Cutting planes from counting electrons and coupling spins: the valence electrons of TiH₂⁺ with its Ti–H2 and Ti–H3 bonds stretched to 4.25 Å

TiH₂⁺, bent to 120°, with its Ti–H2 and Ti–H3 bonds stretched from 1.73 to 4.25 Å. It lies in the yz plane. We keep 5 electrons in 8 atom-centred combinations of ROHF/def2-SVP orbitals of the doublet, and freeze the other 18. They are 1 = dyz(Ti), 2 = s(H2), 3 = s(H3), 4 = d(Ti), 5 = d′(Ti), 6 = dxy(Ti), 7 = dxz(Ti), 8 = s(Ti).

H = Σ h_pq E_pq + ½ Σ (pq|rs)(E_pq E_rs − δ_qr E_ps), where E_pq = a_p†a_q + b_p†b_q, and a and b annihilate up and down electrons. Our bounds are for this finite model, defined by these rounded integrals, with h_pq = h_qp, (pq|rs) = (qp|rs) = (rs|pq) and all others zero. Repulsion integrals under 3 were replaced by their mean field. All energies are in millihartree.
h11 = −1827, h22 = −1068, h33 = −1068, h44 = −1846, h55 = −1856, h66 = −1855, h77 = −1852, h88 = −1329, h12 = −1, h13 = 1, h23 = 6, h24 = 2, h25 = −4, h28 = 12, h34 = 2, h35 = −4, h38 = 12, h48 = 43
(11|11) = 596, (11|22) = 128, (11|33) = 128, (11|44) = 556, (11|55) = 589, (11|66) = 568, (11|77) = 568, (11|88) = 308, (22|22) = 598, (22|33) = 78, (22|44) = 125, (22|55) = 127, (22|66) = 126, (22|77) = 125, (22|88) = 127, (33|33) = 598, (33|44) = 125, (33|55) = 127, (33|66) = 126, (33|77) = 125, (33|88) = 127, (44|44) = 628, (44|55) = 574, (44|66) = 597, (44|77) = 597, (44|88) = 309, (55|55) = 635, (55|66) = 587, (55|77) = 587, (55|88) = 311, (66|66) = 635, (66|77) = 587, (66|88) = 310, (77|77) = 635, (77|88) = 310, (88|88) = 246
(14|14) = 25, (15|15) = 13, (16|16) = 23, (17|17) = 23, (18|18) = 12, (45|45) = 27, (46|46) = 17, (47|47) = 17, (48|48) = 10, (56|56) = 24, (57|57) = 24, (58|58) = 10, (67|67) = 24, (68|68) = 9, (78|78) = 9
(11|12) = 4, (11|13) = −4, (11|25) = 3, (11|28) = −8, (11|35) = 3, (11|38) = −8, (11|48) = −26, (22|12) = 4, (22|18) = −5, (22|23) = −16, (22|28) = −6, (33|13) = −4, (33|18) = 5, (33|23) = −16, (33|38) = −6, (44|12) = 4, (44|13) = −4, (44|25) = 3, (44|28) = −8, (44|35) = 3, (44|38) = −8, (44|48) = −20, (55|12) = 4, (55|13) = −4, (55|24) = 3, (55|25) = 3, (55|28) = −8, (55|34) = 3, (55|35) = 3, (55|38) = −8, (55|48) = −27, (66|12) = 4, (66|13) = −4, (66|25) = 3, (66|28) = −8, (66|35) = 3, (66|38) = −8, (66|45) = 12, (66|48) = −22, (66|58) = −4, (77|12) = 4, (77|13) = −4, (77|25) = 3, (77|28) = −8, (77|35) = 3, (77|38) = −8, (77|45) = −12, (77|48) = −22, (77|58) = 7, (88|28) = −4, (88|38) = −4, (88|48) = −6
(14|18) = −7, (14|67) = −12, (16|47) = 7, (16|57) = 11, (16|78) = 4, (17|46) = 7, (17|56) = −11, (17|68) = 4, (18|67) = 6, (45|58) = −6, (46|56) = −7, (47|57) = 7, (56|68) = −3, (57|78) = 4

How far can a lower bound on the energy E of the lowest doublet be raised by linear inequalities that can be derived by hand, with no new matrix conditions? The variational 2-RDM (two-electron reduced density matrix) lower bound, or bootstrap, is a semidefinite program. Its unknowns are the one- and two-body moments (expectation values), and it minimizes ⟨H⟩ under conditions that the true state meets. The moments that it finds, the minimizer, need not be those of any state. They can be taken real, and averaged over spin rotations and the changes of orbitals' signs that leave H unchanged. For an open shell, averaging over rotations makes the program smaller but the bound weaker. We start with the sum rules ⟨N⟩ = 5, ⟨E_pq N⟩ = 5⟨E_pq⟩ and ⟨S²⟩ = ¾, and with ⟨O†O⟩ ≥ 0 for every O that removes two electrons (the P condition), adds two (Q) or moves one (G). At each step we try several further conditions, and keep the cheapest that gains at least three quarters as much as the best.

For orbital 1, say, α1 = a1†a1, β1 = b1†b1, n1 = E11, q1 = n1 − 1, S1 is its spin, and s1 and d1 project on single and double occupation. A configuration lists the number of electrons in each orbital. The upper bound comes from a truncated configuration-interaction (CI) trial state, here CI in the configurations 11111000, 01100111, 01110110 and 11101001, at −5183.837. Its main configurations, with their weights rounded down, are 11111000 57.7%, 01100111 24.1%, 01110110 11.4%, 11101001 6.6%. We build several such states with the help of full CI, which is affordable here, and pick one with a small error. Full CI also guides the search, by showing how much is left to gain. Numbers are computed in floating point unless they are called proved. Proved bounds are rounded outwards. Unproved energies and gains can be off by 1 in their last digit, as we round them so that they add up. Working uses the printed numbers, an expectation value given without working uses the unrounded moments, and a 0 may be a small number rounded.

Step 1. P, Q and G give −5224.859, which leaves a gap of 41.022. We show a few of the moments, rounded, in units of 10⁻³. We mostly pick ones that differ a lot from the trial state's, or that a test below depends on.
moment | meaning | trial state | minimizer
q2n8 | excess electrons in s(H2) times electrons in s(Ti) | 0 | −43
q3n8 | excess electrons in s(H3) times electrons in s(Ti) | 0 | −43
S1·S5 | spin correlation of dyz(Ti) and d′(Ti) | 161 | 20
S2·S3 | spin correlation of s(H2) and s(H3) | 250 | −101
S2·S6 | spin correlation of s(H2) and dxy(Ti) | −149 | −191
E54 | an electron from d(Ti) to d′(Ti) | 0 | 1
E71E46 | electrons from dyz(Ti) to dxz(Ti) and from dxy(Ti) to d(Ti) | 0 | −122
Against the trial state, the minimizer changes the terms of H that move no electrons by −17.18. Among the others, it saves most on moving an electron from d(Ti) to d′(Ti) (−8.98), then two electrons from dyz(Ti) and dxy(Ti) to d(Ti) and dxz(Ti) (−4.62), then two electrons from d(Ti) and dxy(Ti) to dyz(Ti) and dxz(Ti) (−4.33).

To find the numbered tests, we scan thousands of simple inequalities at the minimizer, and pick a few that it breaks, favouring short ones with a large estimated gain.

(1) X = 2 q2 + q3 + n8 takes integer values, so X² ≥ X.
⟨X⟩ = ⟨2 q2 + q3 + n8⟩ = 2(7) + 7 + 301 = 322
⟨X²⟩ = ⟨5 + n8 − 4 s2 − s3 + 2 d8 + 4 q2q3 + 4 q2n8 + 2 q3n8⟩ = 5000 + 301 − 4(986) − 986 + 2(0) + 4(8) + 4(−43) + 2(−43) = 145
⟨½X(X − 1)⟩ = ½(145) − ½(322) = −88.5, which is impossible. The trial state gives 0.

(2) Let T = S2 + S3, the spin of s(H2) and s(H3), and R = S − T. They must couple to spin ½, so T·S = ½(S² + T² − R²) is 0 if T² = 0, and otherwise has these ranges: T² = ¾, −¼ to ¾; T² = 2, −½ to 1. So 1 + 2 T² + 10 T·S ≥ 0.
⟨T²⟩ = ⟨¾ s2 + ¾ s3 + 2 S2·S3⟩ = ¾(986) + ¾(986) + 2(−101) = 1277
⟨T·R⟩ = ⟨S1·S2 + S2·S4 + S2·S5 + S2·S6 + S2·S7 + S2·S8 + S1·S3 + S3·S4 + S3·S5 + S3·S6 + S3·S7 + S3·S8⟩ = −207 + (−202) + (−204) + (−191) + (−186) + (−67) + (−207) + (−202) + (−204) + (−191) + (−186) + (−67) = −2114
With T·S = T² + T·R, ⟨1 + 2 T² + 10 T·S⟩ = ⟨1 + 12 T² + 10 T·R⟩ = 1000 + 12(1277) + 10(−2114) = −4816, which is impossible. The trial state gives 0.

(3) X = α2 + β2 + α3 + β3 + β8 − 2 takes integer values, so X(X − 1) ≥ 0.
⟨½X(X − 1)⟩ = ⟨3 − 2 α2 − 2 β2 − 2 α3 − 2 β3 − 2 β8 + α2β2 + α2α3 + β2α3 + α2β3 + β2β3 + α2β8 + β2β8 + α3β3 + α3β8 + β3β8⟩ = 3000 − 2(503) − 2(503) − 2(503) − 2(503) − 2(150) + 10 + 221 + 289 + 289 + 221 + 87 + 42 + 10 + 87 + 42 = −26, which is impossible. The trial state gives 0.

A condition's cost is its number of Lagrange multipliers: one for an equation or inequality, and r(r + 1)/2 for each spin block with r rows, which makes 6304 for P, Q and G. Its gain is the rise in the bound when we add it and solve again.
condition | cost | gain
(1) alone | 1 | 7.212
(2) alone | 1 | 1.749
(3) alone | 1 | 5.966
(2) for every choice of orbitals | 28 | 1.749
(1) for every choice of orbitals | 168 | 9.272
(3) for every choice of orbitals | 168 | 5.966
We keep (1) alone, and the gap falls to 33.810.

Step 2.
moment | meaning | trial state | minimizer
q3 | excess electrons in s(H3) | 0 | 5
q3n8 | excess electrons in s(H3) times electrons in s(Ti) | 0 | −40
S1·S5 | spin correlation of dyz(Ti) and d′(Ti) | 161 | 23
S2·S3 | spin correlation of s(H2) and s(H3) | 250 | −147
E74E16 | electrons from d(Ti) to dxz(Ti) and from dxy(Ti) to dyz(Ti) | 0 | −112

(4) X = 2 q3 + n8 takes integer values, so X² ≥ X.
⟨X⟩ = ⟨2 q3 + n8⟩ = 2(5) + 309 = 319
⟨X²⟩ = ⟨4 + n8 − 4 s3 + 2 d8 + 4 q3n8⟩ = 4000 + 309 − 4(987) + 2(4) + 4(−40) = 209
⟨½X(X − 1)⟩ = ½(209) − ½(319) = −55, which is impossible. The trial state gives 0.

(5) X = α3 + β3 + α8 − 1 takes integer values, so X(X − 1) ≥ 0.
⟨½X(X − 1)⟩ = ⟨1 − α3 − β3 − α8 + α3β3 + α3α8 + β3α8⟩ = 1000 − 503 − 503 − 155 + 9 + 41 + 93 = −18, which is impossible. The trial state gives 0.

A triangle inequality says that the probabilities of an occupation pattern on three spin orbitals and of its opposite have a nonnegative sum.
condition | cost | gain
(4) alone | 1 | 1.708
(5) alone | 1 | 1.987
(3) alone | 1 | 0.499
(4) and (5) | 2 | 1.997
(4) for every choice of orbitals | 56 | 1.708
(5) for every choice of orbitals | 56 | 1.987
(3) for every choice of orbitals | 168 | 0.499
all triangle inequalities | 1120 | 1.987
The last addition has cut the gain of (3) from 5.966 to 0.499. We keep (5) alone, and the gap falls to 31.823.

Step 3.
moment | meaning | trial state | minimizer
q1q5 | excess electrons in dyz(Ti) times excess electrons in d′(Ti) | 357 | 0
q3n8 | excess electrons in s(H3) times electrons in s(Ti) | 0 | −14
S1·S5 | spin correlation of dyz(Ti) and d′(Ti) | 161 | 25
S2·S3 | spin correlation of s(H2) and s(H3) | 250 | −154
E54 | an electron from d(Ti) to d′(Ti) | 0 | −1

(6) X = α1 + β1 + α5 + β5 + α8 − 1 takes integer values, so X(X − 1) ≥ 0.
⟨½X(X − 1)⟩ = ⟨1 − α1 − β1 − α5 − β5 − α8 + α1β1 + α1α5 + β1α5 + α1β5 + β1β5 + α1α8 + β1α8 + α5β5 + α5α8 + β5α8⟩ = 1000 − 270 − 270 − 282 − 282 − 156 + 3 + 34 + 18 + 18 + 34 + 16 + 11 + 1 + 59 + 35 = −31, which is impossible. The trial state gives 269. Mixing in 31/300 ≈ 10% of the trial state would repair it, so alone it can close at most that much of the gap.

(7) X = q2 + q3 + n8, the electrons in s(H2), s(H3) and s(Ti) less 2, takes integer values, so X² ≥ X.
⟨X⟩ = ⟨q2 + q3 + n8⟩ = 0 + (−4) + 312 = 308
⟨X²⟩ = ⟨2 + n8 − s2 − s3 + 2 d8 + 2 q2q3 + 2 q2n8 + 2 q3n8⟩ = 2000 + 312 − 986 − 989 + 2(2) + 2(1) + 2(−13) + 2(−14) = 289
⟨½X(X − 1)⟩ = ½(289) − ½(308) = −9.5, which is impossible. The trial state gives 0.

condition | cost | gain
(6) alone | 1 | 0.210
(7) alone | 1 | 0.596
(4) alone | 1 | 0.010
(7) for every choice of orbitals | 56 | 0.596
(6) for every choice of orbitals | 168 | 0.210
all triangle inequalities | 1120 | 0.000
We keep (7) alone, and the gap falls to 31.227.

Step 4. The unit is now 10⁻⁴.
moment | meaning | trial state | minimizer
q2n8 | excess electrons in s(H2) times electrons in s(Ti) | 0 | −145
q4n7 | excess electrons in d(Ti) times electrons in dxz(Ti) | −2416 | −3852
S1·S5 | spin correlation of dyz(Ti) and d′(Ti) | 1609 | 234
S2·S3 | spin correlation of s(H2) and s(H3) | 2500 | −1711
E54 | an electron from d(Ti) to d′(Ti) | 0 | −19
Against the trial state, the minimizer changes the terms of H that move no electrons by −3.30. Among the others, it saves most on moving an electron from d(Ti) to d′(Ti) (−9.32), then two electrons from d(Ti) and dxy(Ti) to dyz(Ti) and dxz(Ti) (−4.22), then two electrons from dyz(Ti) and dxy(Ti) to d(Ti) and dxz(Ti) (−4.06).

(8) X = α2 + β2 + α8 − 1 takes integer values, so X(X − 1) ≥ 0.
⟨½X(X − 1)⟩ = ⟨1 − α2 − β2 − α8 + α2β2 + α2α8 + β2α8⟩ = 10000 − 5007 − 5007 − 1596 + 55 + 463 + 1061 = −31, which is impossible. The trial state gives 0.

(9) X = q4 + n6 + n7, the electrons in d(Ti), dxy(Ti) and dxz(Ti) less 1, takes integer values, so X² ≥ X.
⟨X⟩ = ⟨q4 + n6 + n7⟩ = −4667 + 5340 + 5141 = 5814
⟨X²⟩ = ⟨1 + n6 + n7 − s4 + 2 d6 + 2 d7 + 2 q4n6 + 2 q4n7 + 2 n6n7⟩ = 10000 + 5340 + 5141 − 5324 + 2(1) + 2(4) + 2(−3812) + 2(−3852) + 2(2274) = 4387
⟨½X(X − 1)⟩ = ½(4387) − ½(5814) = −713.5, which is impossible. The trial state gives 1813. So alone it can close at most 713.5/2526.5 ≈ 28% of the gap.

condition | cost | gain
(8) alone | 1 | 0.328
(9) alone | 1 | 0.611
(6) alone | 1 | 0.243
(8) for every choice of orbitals | 56 | 0.328
(9) for every choice of orbitals | 56 | 1.044
(6) for every choice of orbitals | 168 | 0.243
all triangle inequalities | 1120 | 0.328
The last addition has raised the gain of all triangle inequalities from 0.000 to 0.328. We keep (9) for every choice of orbitals, and the gap falls to 30.183.

One more scan finds no promising inequality that differs much from the earlier tests, so we stop.

Erdahl's T1 condition is ⟨O†O + OO†⟩ ≥ 0 for any sum O of products of three annihilators. The three-body terms cancel. T2 is like T1, but for products of a creator followed by two annihilators. T2′ extends T2 by letting each of its two squares add its own single annihilators, on any of the same orbitals, to O.
These four additions cost 59, and close 26% of the gap. Leaving out each addition in turn would lose 0.828, 1.061, 0.388 and 1.044. For comparison, P, Q and G would leave 28.730 with all of T1 at a cost of 15792, or 20.306 with all of T2′ at a cost of 164856. On top of all of T2′, our inequalities would still gain 10.911, so it doesn't imply them all.

For the member of the multiplet with Sz = S, which S₊ annihilates, instead of the average over rotations, P, Q and G alone would cost 18200 and leave an energy gap of 38.926.

For the conditions that we kept, the Lagrange multipliers write H as a constant plus terms with nonnegative expectation values (a sum-of-squares certificate, too long to print). Rounding them and the trial state, checking in exact arithmetic and rounding the result outwards proves −5214.021 ≤ E ≤ −5183.837.
Evaluating the certificate in the trial state shows where the remaining gap is, rounded so as to add up: 10.750 in P, 0.148 in Q, 15.637 in G and 3.648 in (9) for every choice of orbitals. The other conditions have under 0.001 each. Full CI gives −5186.529, so 2.692 of the gap is the trial state's own error.